Is the CCSD density matrix that of any state? Cyanogen iodide (ICN) with C–I at 2.9 Å, (12e, 10o)

The model geometry is linear, with these bond lengths in Å: C–I 2.00; C–N 1.16. From there C–I is set to 2.9 Å, the pieces moving rigidly. H is the Coulomb Hamiltonian of 12 electrons in the 10 natural orbitals of a ¹A₁ CASSCF/def2-SVP (core potential on I) solution, with 13 inner orbitals (8 a₁, 1 a₂, 2 b₁, 2 b₂) kept full. This finite model is defined by its integrals in double precision, and its lower bounds say nothing about the continuum.

Orbitals (C2v labels; main atomic weights):
1 (b₁), 2 (b₂): I 5pπ
3 (a₁): σ(C–N); N 2p 61%, C 2s 28%
4 (b₁), 5 (b₂): π(C–N); N 2p 53%, C 2p 47%
6 (a₁): σ(C–I); I 5p 44%, C 2p 31%
7 (a₁): σ*(C–I); I 5p 54%, C 2s 22%
8 (b₁), 9 (b₂): π*(C–N); C 2p 53%, N 2p 46%
10 (a₁): σ*(C–N); C 2p 28%, N 2p 23%, C 2s 22%

The determinant Φ with occupations |2222220000⟩ lies at −388.7338 hartree. E is H's lowest singlet eigenvalue, in millihartree (mEh) from there, and −E will be called the correlation energy. Which positivity conditions do the CCSD moments break, and does that take the CCSD energy below E?

Energy bounds are rounded outwards (lower ones down, upper ones up), and the Hartree–Fock, MP2, CCSD and CCSD(T) energies towards E. The bounds' gaps, and the percentages that follow, come from the printed numbers.

⟨H⟩ is linear in the one- and two-electron density matrices (the moments), so its minimum under conditions that every state obeys is a lower bound, here certified in interval arithmetic. The minimizing moments are called the optimum. With annihilators a, occupations n = a†a and their total N, ⟨B†B⟩ ≥ 0 for any linear combination B of monomials aa (D), a†a† (Q) or a†a (G). For aaa (T1) or a†aa (T2), the three-electron terms cancel in ⟨B†B + BB†⟩ ≥ 0. The moments are spin-invariant, and obey the sum rules ⟨X(N − 12)⟩ = ⟨XS_z⟩ = 0 for X = 1 or a†a.

Full CI (3,588 ¹A₁ functions) gives a state Ψ with the leading weights |2222220000⟩ 0.804, |2222202000⟩ 0.107, |2221120110⟩ 0.016, |2220220200⟩ 0.014, |2222020020⟩ 0.014, |2221211100⟩ 0.0062. Ψ proves E ≤ −197.240 and is numerically exact, so a lower bound's gap to that is its own slack. MP2, CCSD (iterated from the CISD amplitudes) and CCSD(T) are floating-point values for the same H, on the restricted Hartree–Fock solution that Φ relaxes to. Its HOMO–LUMO gap is 0.35 hartree. In mEh from Φ, it lies at −1.348, MP2 at −170.474, CCSD at −193.092 and CCSD(T) at −195.857.

The CCSD moments are symmetrized matrix elements between its left (Λ) and right states. They obey the sum rules and give its energy, but since the two states differ, squares need not be positive. Like the optima, they are uncertified. In this selection, n with no arrow counts both spins, and S is an orbital's spin.
rounded mean of | Ψ | CCSD | DQG+T1+T2 | DQG
n₁, n₂ | 1.999 | 1.999 | 1.999 | 1.992
n₃ | 1.977 | 1.980 | 1.977 | 1.971
n₄, n₅ | 1.928 | 1.931 | 1.925 | 1.888
n₆ | 1.752 | 1.763 | 1.750 | 1.748
n₇ | 0.255 | 0.243 | 0.257 | 0.326
n₈, n₉ | 0.072 | 0.069 | 0.075 | 0.086
n₁₀ | 0.017 | 0.016 | 0.018 | 0.022
a†₇↑a†₇↓a₆↓a₆↑ | −0.315 | −0.309 | −0.314 | −0.304
a†₈↑a†₈↓a₄↓a₄↑ | −0.129 | −0.128 | −0.131 | −0.140
a†₁₀↑a†₁₀↓a₃↓a₃↑ | −0.041 | −0.040 | −0.041 | −0.058
S₄·S₈ | −0.014 | −0.013 | −0.014 | −0.012
S₄·S₅ | −0.008 | −0.008 | −0.009 | −0.014

An eigenvalue is the least value of a condition's mean square over B with coefficients of norm 1. For the CCSD moments:
condition | eigenvalue | its operator B
D | −0.00051 | 0.66 a₈↓a₈↑ + 0.66 a₉↓a₉↑ − 0.31 a₇↓a₇↑ − 0.10 a₆↓a₆↑ + 0.10 a₄↓a₄↑ + …
Q | −0.00075 | 0.57 a†₆↑a†₆↓ − 0.51 a†₄↑a†₄↓ − 0.51 a†₅↑a†₅↓ − 0.22 a†₃↑a†₆↓ + 0.22 a†₃↓a†₆↑ + …
G | −0.0010 | 0.58 a†₄↑a₈↓ − 0.58 a†₅↑a₉↓ + 0.51 a†₆↑a₇↓ − 0.13 a†₇↑a₆↓ − 0.12 a†₆↑a₁₀↓ + …
T1 | −0.00037 | 0.48 a₈↑a₇↓a₁↑ − 0.48 a₉↑a₇↓a₂↑ − 0.48 a₈↓a₇↑a₁↑ + 0.48 a₉↓a₇↑a₂↑ − 0.13 a₁₀↑a₈↓a₁↑ + …
T2 | −0.0026 | 0.45 n₇↓a₇↑ + 0.39 a†₇↓a₆↓a₆↑ − 0.37 n₆↓a₇↑ − 0.35 n₆↑a₇↑ + 0.16 a†₄↑a₈↑a₃↑ + …

CCSD violates D, for example on orbitals 4, 5 [π(C–N)] and 8, 9 [π*(C–N)]. Take B₁ = a₅↓a₄↑, B₂ = a₅↑a₄↓ and B₃ = a₉↓a₈↑.
rounded mean of | Ψ | CCSD
B₁†B₁ = n₄↑n₅↓ | 0.93770 | 0.93885
B₂†B₂ = n₄↓n₅↑ | 0.93770 | 0.93885
B₃†B₃ = n₈↑n₉↓ | 0.00947 | 0.00747
B₁†B₂ = a†₄↑a†₅↓a₅↑a₄↓ | −0.00526 | −0.00560
B₁†B₃ = a†₄↑a†₅↓a₉↓a₈↑ | 0.08044 | 0.07787
B₂†B₃ = a†₄↓a†₅↑a₉↓a₈↑ | −0.03403 | −0.03535
For B = 2B₁ − B₂ − 23B₃, the last column gives ⟨B†B⟩ = 4×0.93885 + 0.93885 + 529×0.00747 + 4×0.00560 − 92×0.07787 − 46×0.03535 = −0.12186, against 0.75331 in Ψ.

CCSD violates Q, for example on orbitals 4, 5 [π(C–N)] and 8, 9 [π*(C–N)]. Take B₁ = a†₈↑a†₉↓, B₂ = a†₈↓a†₉↑ and B₃ = a†₄↑a†₅↓.
rounded mean of | Ψ | CCSD
B₁†B₁ = (1−n₈↑)(1−n₉↓) = 1 − n₈↑ − n₉↓ + n₈↑n₉↓ | 0.93709 | 0.93851
B₂†B₂ = (1−n₈↓)(1−n₉↑) = 1 − n₈↓ − n₉↑ + n₈↓n₉↑ | 0.93709 | 0.93851
B₃†B₃ = (1−n₄↑)(1−n₅↓) = 1 − n₄↑ − n₅↓ + n₄↑n₅↓ | 0.00945 | 0.00747
B₁†B₂ = a₉↓a₈↑a†₈↓a†₉↑ = a†₈↓a†₉↑a₉↓a₈↑ | −0.00526 | −0.00560
B₁†B₃ = a₉↓a₈↑a†₄↑a†₅↓ = a†₄↑a†₅↓a₉↓a₈↑ | 0.08044 | 0.07787
B₂†B₃ = a₉↑a₈↓a†₄↑a†₅↓ = a†₄↑a†₅↓a₉↑a₈↓ | −0.03403 | −0.03535
For B = 2B₁ − B₂ − 23B₃, the last column gives ⟨B†B⟩ = 4×0.93851 + 0.93851 + 529×0.00747 + 4×0.00560 − 92×0.07787 − 46×0.03535 = −0.12356, against 0.73968 in Ψ.

CCSD violates G, for example on orbitals 4, 5 [π(C–N)] and 8, 9 [π*(C–N)]. Take B₁ = a†₉↑a₄↓, B₂ = a†₈↑a₅↓ and B₃ = a†₄↑a₉↓.
rounded mean of | Ψ | CCSD
B₁†B₁ = n₄↓(1−n₉↑) = n₄↓ − n₄↓n₉↑ | 0.93649 | 0.93765
B₂†B₂ = n₅↓(1−n₈↑) = n₅↓ − n₅↓n₈↑ | 0.93649 | 0.93765
B₃†B₃ = (1−n₄↑)n₉↓ = n₉↓ − n₄↑n₉↓ | 0.00856 | 0.00644
B₁†B₂ = a†₄↓a₉↑a†₈↑a₅↓ = −a†₄↓a†₈↑a₉↑a₅↓ | −0.00233 | −0.00239
B₁†B₃ = a†₄↓a₉↑a†₄↑a₉↓ = −a†₄↑a†₄↓a₉↓a₉↑ | 0.01483 | 0.01476
B₂†B₃ = a†₅↓a₈↑a†₄↑a₉↓ = −a†₄↑a†₅↓a₉↓a₈↑ | −0.08044 | −0.07787
For B = B₁ − 4B₂ − 45B₃, the last column gives ⟨B†B⟩ = 0.93765 + 16×0.93765 + 2025×0.00644 + 8×0.00239 − 90×0.01476 − 360×0.07787 = −0.36143, against 2.97987 in Ψ.

CCSD violates T1, for example on orbitals 1 [I 5pπ], 4 [π(C–N)], 6 [σ(C–I)], 7 [σ*(C–I)], 8 [π*(C–N)] and 10 [σ*(C–N)]. Take B₁ = a₆↑a₄↓a₁↑, B₂ = a₆↓a₄↑a₁↑, B₃ = a₈↑a₇↓a₁↑ and B₄ = a₁₀↓a₈↑a₁↑ (braces are anticommutators).
rounded mean of | Ψ | CCSD
{B₁†, B₁} = n₁↑n₄↓n₆↑ + (1−n₁↑)(1−n₄↓)(1−n₆↑) = 1 − n₁↑ − n₄↓ − n₆↑ + n₁↑n₄↓ + n₁↑n₆↑ + n₄↓n₆↑ | 0.84691 | 0.85029
{B₂†, B₂} = n₁↑n₄↑n₆↓ + (1−n₁↑)(1−n₄↑)(1−n₆↓) | 0.84690 | 0.85029
{B₃†, B₃} = n₁↑n₇↓n₈↑ + (1−n₁↑)(1−n₇↓)(1−n₈↑) | 0.00871 | 0.00458
{B₄†, B₄} = n₁↑n₈↑n₁₀↓ + (1−n₁↑)(1−n₈↑)(1−n₁₀↓) | 0.00315 | 0.00258
{B₁†, B₂} = [n₁↑ + (1−n₁↑)]a†₄↓a†₆↑a₆↓a₄↑ = a†₄↓a†₆↑a₆↓a₄↑ | −0.00294 | −0.00337
{B₁†, B₃} = [n₁↑ + (1−n₁↑)]a†₄↓a†₆↑a₈↑a₇↓ = a†₄↓a†₆↑a₈↑a₇↓ | 0.04338 | 0.04588
{B₁†, B₄} = [n₁↑ + (1−n₁↑)]a†₄↓a†₆↑a₁₀↓a₈↑ = a†₄↓a†₆↑a₁₀↓a₈↑ | −0.00082 | −0.00046
{B₂†, B₃} = [n₁↑ + (1−n₁↑)]a†₄↑a†₆↓a₈↑a₇↓ = a†₄↑a†₆↓a₈↑a₇↓ | −0.03391 | −0.03379
{B₂†, B₄} = [n₁↑ + (1−n₁↑)]a†₄↑a†₆↓a₁₀↓a₈↑ = a†₄↑a†₆↓a₁₀↓a₈↑ | −0.01174 | −0.01120
{B₃†, B₄} = −[n₁↑n₈↑ − (1−n₁↑)(1−n₈↑)]a†₇↓a₁₀↓ = (1 − n₁↑ − n₈↑)a†₇↓a₁₀↓ | −0.00110 | −0.00105
For B = B₁ − B₂ − 19B₃ − 11B₄, the last column gives ⟨B†B + BB†⟩ = 0.85029 + 0.85029 + 361×0.00458 + 121×0.00258 + 2×0.00337 − 38×0.04588 + 22×0.00046 − 38×0.03379 − 22×0.01120 − 418×0.00105 = −0.02976, against 1.58809 in Ψ.

CCSD violates T2, for example on orbitals 1 [I 5pπ], 4 [π(C–N)], 6 [σ(C–I)], 7 [σ*(C–I)] and 8 [π*(C–N)]. Take B₁ = a†₁↓a₈↓a₇↑, B₂ = a†₁↓a₈↑a₇↓, B₃ = a†₆↑a₄↑a₁↑ and B₄ = a†₁↓a₆↓a₄↑, with {B₁†, B₃} = {B₂†, B₃} = 0.
rounded mean of | Ψ | CCSD
{B₁†, B₁} = (1−n₁↓)n₇↑n₈↓ + n₁↓(1−n₇↑)(1−n₈↓) = n₁↓ − n₁↓n₇↑ − n₁↓n₈↓ + n₇↑n₈↓ | 0.84514 | 0.84884
{B₂†, B₂} = (1−n₁↓)n₇↓n₈↑ + n₁↓(1−n₇↓)(1−n₈↑) | 0.84506 | 0.84878
{B₃†, B₃} = n₁↑n₄↑(1−n₆↑) + (1−n₁↑)(1−n₄↑)n₆↑ | 0.11958 | 0.11822
{B₄†, B₄} = (1−n₁↓)n₄↑n₆↓ + n₁↓(1−n₄↑)(1−n₆↓) | 0.00800 | 0.00420
{B₁†, B₂} = [(1−n₁↓) + n₁↓]a†₇↑a†₈↓a₈↑a₇↓ = a†₇↑a†₈↓a₈↑a₇↓ | −0.00404 | −0.00432
{B₁†, B₄} = [(1−n₁↓) + n₁↓]a†₇↑a†₈↓a₆↓a₄↑ = a†₇↑a†₈↓a₆↓a₄↑ | 0.04338 | 0.04588
{B₂†, B₄} = [(1−n₁↓) + n₁↓]a†₇↓a†₈↑a₆↓a₄↑ = a†₇↓a†₈↑a₆↓a₄↑ | −0.03391 | −0.03379
{B₃†, B₄} = −[n₄↑ + (1−n₄↑)]a†₁↑a†₁↓a₆↓a₆↑ = −a†₁↑a†₁↓a₆↓a₆↑ | −0.00772 | −0.00736
For B = 3B₁ − 2B₂ − 3B₃ − 51B₄, the last column gives ⟨B†B + BB†⟩ = 9×0.84884 + 4×0.84878 + 9×0.11822 + 2601×0.00420 + 12×0.00432 − 306×0.04588 − 204×0.03379 − 306×0.00736 = −0.10990, against 10.36496 in Ψ.

The lower bounds L are:
conditions | L | gap over −E | seconds
DQ | −1272.250 | 545% | 0.3
DQG | −220.771 | 12% | 0.5
DQG+T1 | −208.028 | 5.5% | 1.6
DQG+T1+T2 | −198.822 | 0.80% | 13
Each comes with an identity ⟨H⟩ − L = a sum of squares, which holds for any moments that obey the sum rules. Split by condition, the certificates found give, in mEh:
certificate | moments | D | Q | G | T1 | T2 | rounding | ⟨H⟩ − L
DQ | Ψ | 292.634 | 782.375 | – | – | – | 0.001 | 1075.010
DQ | CCSD | 292.492 | 786.666 | – | – | – | 0.000 | 1079.158
DQG | Ψ | 4.135 | 2.383 | 17.011 | – | – | 0.002 | 23.531
DQG | CCSD | 4.205 | 2.011 | 21.462 | – | – | 0.001 | 27.679
DQG+T1 | Ψ | 0.521 | 0.582 | 4.855 | 4.828 | – | 0.002 | 10.788
DQG+T1 | CCSD | 0.255 | 0.609 | 9.188 | 4.883 | – | 0.001 | 14.936
DQG+T1+T2 | Ψ | 0.000 | 0.039 | 0.581 | 0.000 | 0.961 | 0.001 | 1.582
DQG+T1+T2 | CCSD | 0.000 | 0.033 | 2.893 | 0.000 | 2.803 | 0.001 | 5.730

CCSD is at least 4.148 mEh above E (about 2.1% of −E), although no state has its moments. CCSD(T) is at least 1.383 mEh above E (about 0.70% of −E). MP2 is at least 26.766 mEh above E (about 14% of −E).